A two-dimensional donor with Rashba coupling, in an in-plane Zeeman field

In effective atomic units, H = ½p² + 3(σ_xp_y − σ_yp_x) − σ_x − 1/r, with Pauli matrices σ. Enclose E, the second level with even parity under x → −x combined with σ_x, in the 2D continuum.

Bounds are rounded outwards (lower ones down, upper ones up). Gaps and percentages come from the printed numbers.

Without the attraction, H₀ has the lowest band ½p² − √((3p_y − 1)² + (3p_x)²). At its minimum the spin lies along the field, and the energy is E₀ = −3²/2 − 1 = −5.5. Below, a label (m, spin) stands for its normalized projection on the mirror sector, so that m = 0 with ↑ has the spinor (|↑⟩ + |↓⟩)/√2.

Giving 0.09p² to the attraction puts its second level in this sector, n = 3/2, at −(2/9)/0.18. Then the band of H₀ − 0.09p² starts at −3²/1.64 − 1 = −266/41. Together, E ≥ −7.7224.

To prove E ≥ ε, show that H − ε has at most one negative eigenvalue. For a share t of the kinetic energy, write H − ε = [t(p² + λ²)/2 − 1/r] + W. The bracket is diagonal in the Sturmians, which are Coulomb functions with the common exponent λ and ⟨1/r⟩ = 1. Its entries are tλn − 1, with n = radial nodes + |m| + ½, so only the first few are negative. If W ≥ 0, then W ≥ WP(PWP)⁻¹PW for any projector P (Aronszajn), and with P on a few Sturmians that leaves a finite matrix.

Now P takes all Sturmians with n ≤ N. The upper bound is Rayleigh–Ritz's in the same shells, with its own λ, and both are checked in interval arithmetic.
N | functions | λ | t | lower | upper | gap/binding | seconds, given λ
3/2 | 4 | 3.5 | 0.15 | −7.3 | −1.2 | 8.8 | 0.009
5/2 | 9 | 3.5 | 0.12 | −6.85 | −5.20 | 2.4 | 0.009
9/2 | 25 | 3.5 | 0.081 | −6.42 | −5.97 | 0.65 | 0.01
13/2 | 49 | 3.5 | 0.068 | −6.261 | −6.135 | 0.18 | 0.01
19/2 | 100 | 3.5 | 0.064 | −6.1999 | −6.1825 | 0.025 | 0.02
27/2 | 196 | 3 | 0.073 | −6.19148 | −6.19016 | 0.0019 | 0.04
39/2 | 400 | 3 | 0.073 | −6.190800 | −6.190777 | 3.3e-5 | 0.2
49/2 | 625 | 3 | 0.073 | −6.19078837 | −6.19078769 | 9.8e-7 | 0.5
The binding energy obeys 0.69078769 ≤ E₀ − E ≤ 0.69078837, and relative gaps use its lower end. The earlier lower bound falls short of the best upper one by 222% (shared kinetic energy).

Keeping only the lowest angular momenta, at N = 27/2 and the same λ, with t searched afresh:
max abs(m) | its weight in ψ at N = 49/2 (uncertified) | lower | upper
0 | 0.0180 | −7.9 | −1.2
1 | 0.2371 | −6.89 | −5.50
2 | 0.4162 | −6.58 | −5.83
3 | 0.2338 | −6.37 | −6.103
4 | 0.0736 | −6.243 | −6.169

The best Ritz function's moments (uncertified) are ⟨1/r⟩ ≈ 1.26, ⟨r⟩ ≈ 1.09, ⟨σ_xp_y − σ_yp_x⟩ ≈ −3.23 and ⟨σ_x⟩ ≈ 0.721.

Other levels, bounded the same way:
sector | level | lower | upper | level − E ≥ | ≤
odd mirror parity | 1 | −7.71560 | −7.71555 | −1.52482 | −1.52476
even mirror parity | 1 | −8.87158 | −8.87156 | −2.68080 | −2.68077

Varying the Zeeman field:
Zeeman field | E₀ | binding at least | at most
0 | −4.5 | 1.26234 | 1.26235
0.5 | −5 | 0.88557 | 0.88559
1 | −5.5 | 0.69078 | 0.69079
2 | −6.5 | 0.51755 | 0.51775
4 | −8.5 | 0.3957 | 0.3969